Consistent marginals for the spin-(1, 1, 3/2) Heisenberg chain of linked triangles with biquadratic exchange

Each cell n ∈ ℤ has spins aₙ, bₙ and cₙ of lengths 1, 1 and 3/2 (ħ = 1), and

H = Σₙ [aₙ·bₙ + bₙ·cₙ + aₙ·cₙ + cₙ·aₙ₊₁ + 0.1 [(aₙ·bₙ)² + (bₙ·cₙ)² + (aₙ·cₙ)² + (cₙ·aₙ₊₁)²]].

Bound the ground-state energy per cell, e, by requiring a cluster's density matrix to look translation invariant.

Gaps and percentages come from the printed, rounded numbers.

On the consecutive sites b₁, c₁, a₂, b₂, c₂ (written b₁…c₂), sharing each term equally among its copies gives

K = a₂·b₂ + (1/2) (b₁·c₁ + b₂·c₂) + a₂·c₂ + c₁·a₂ + (1/10) [(a₂·b₂)² + (a₂·c₂)² + (c₁·a₂)²] + (1/20) [(b₁·c₁)² + (b₂·c₂)²],

whose translates add up to H. The lowest sectors of K begin at −3.962 for total spin 0 (7 multiplets), −4.374 for 1 (18) and −3.944 for 2 (21). So e ≥ −4.374 (bounds are verified and rounded outwards). Averaged over translations, the true state has the same reduced density matrix (marginal) on b₁c₁ and b₂c₂, and minimizing ⟨K⟩ under that condition raises the bound to −3.975. To see what matters, each row below requires one more operator to have the same mean on all its copies in the cluster. Each was picked for its gain and simplicity, from up to 13 tried at that step.

operator | copies' means in the previous optimal density matrix | e ≥ | part of the full gain so far
bₙ·cₙ | −2.30, −1.01 | −3.975 | 100%

The multipliers of these conditions add terms that cancel between translates. Rounded, they give the certificate

K′ = a₂·b₂ + 0.15 b₁·c₁ + 0.85 b₂·c₂ + a₂·c₂ + c₁·a₂ + 0.1 (a₂·b₂)² + 0.05 (b₁·c₁)² + 0.05 (b₂·c₂)² + 0.1 (a₂·c₂)² + 0.1 (c₁·a₂)².

The lowest sectors of K′ begin at −3.976 for total spin 0, −3.989 for 1 and −3.939 for 2. So e ≥ −3.989. The last row's −3.975 uses the multipliers before rounding, in a separate certificate.

Matrix-product states of bond dimension χ give e ≤ −3.504 (χ = 2), −3.798 (χ = 4), −3.816 (χ = 8) and −3.818 (χ = 16 to 32). The best product state found has −2.494, so the correlation energy is about 1.324. The table's three lower bounds impose no condition, equal means for the terms of H, and equal marginals. The gap from the third to −3.818 is given relative to the correlation energy.

best cluster tried of each length | states | no condition | terms of H | marginals | gap | time
c₁…c₂ | 144 | −3.989 | −3.989 | −3.989 | 13% | 0.2 s
b₁…c₂ | 432 | −4.374 | −3.975 | −3.975 | 12% | 0.3 s
a₁…c₂ | 1296 | −4.215 | −3.940 | −3.934 | 8.8% | 0.6 s
c₁…c₃ | 5184 | −3.922 | −3.876 | −3.859 | 3.1% | 4 s

Hence −3.859 ≤ e ≤ −3.818. The lower bound comes from the marginals on c₁…c₃, by a separate certificate that is not printed. On c₁…c₃, operators outside H close 29% of the gap left at −3.876.

uncertified mean | optimum on 5 spins | on 7 | trial state
aₙ·bₙ | 0.177 | −0.166 | −0.771
bₙ·cₙ | −2.338 | −1.721 | −1.105
aₙ·cₙ | −1.176 | −1.308 | −1.199
cₙ·aₙ₊₁ | −2.041 | −1.831 | −1.699
(aₙ·bₙ)² | 1.092 | 1.121 | 1.291
(bₙ·cₙ)² | 5.686 | 3.568 | 1.545
(aₙ·cₙ)² | 2.490 | 2.754 | 2.792
(cₙ·aₙ₊₁)² | 4.762 | 4.247 | 3.928

The optimum has entropy 0.53 bits on b₁…c₂ but 1.60 on b₁c₁, a drop that no translation-invariant state can have. On c₁…c₃ the drop is 1.0 bits.

With coefficient g on O = (aₙ·bₙ)² + (bₙ·cₙ)² + (aₙ·cₙ)² + (cₙ·aₙ₊₁)², equal marginals within c₁…c₃ and freshly optimized trial states with χ ≤ 16 give:

g | e ≥ | e ≤ | product state | gap | ⟨O⟩ at the optimum | in the trial state
0.05 | −4.459 | −4.381 | −3.057 | 5.9% | 12.239 | 11.722
0.1 | −3.859 | −3.818 | −2.494 | 3.1% | 11.690 | 9.554
0.15 | −3.368 | −3.351 | −1.935 | 1.2% | 9.168 | 9.132
0.2 | −2.919 | −2.904 | −1.381 | 0.98% | 8.809 | 8.783
0.3 | −2.067 | −2.054 | −0.287 | 0.74% | 8.265 | 8.250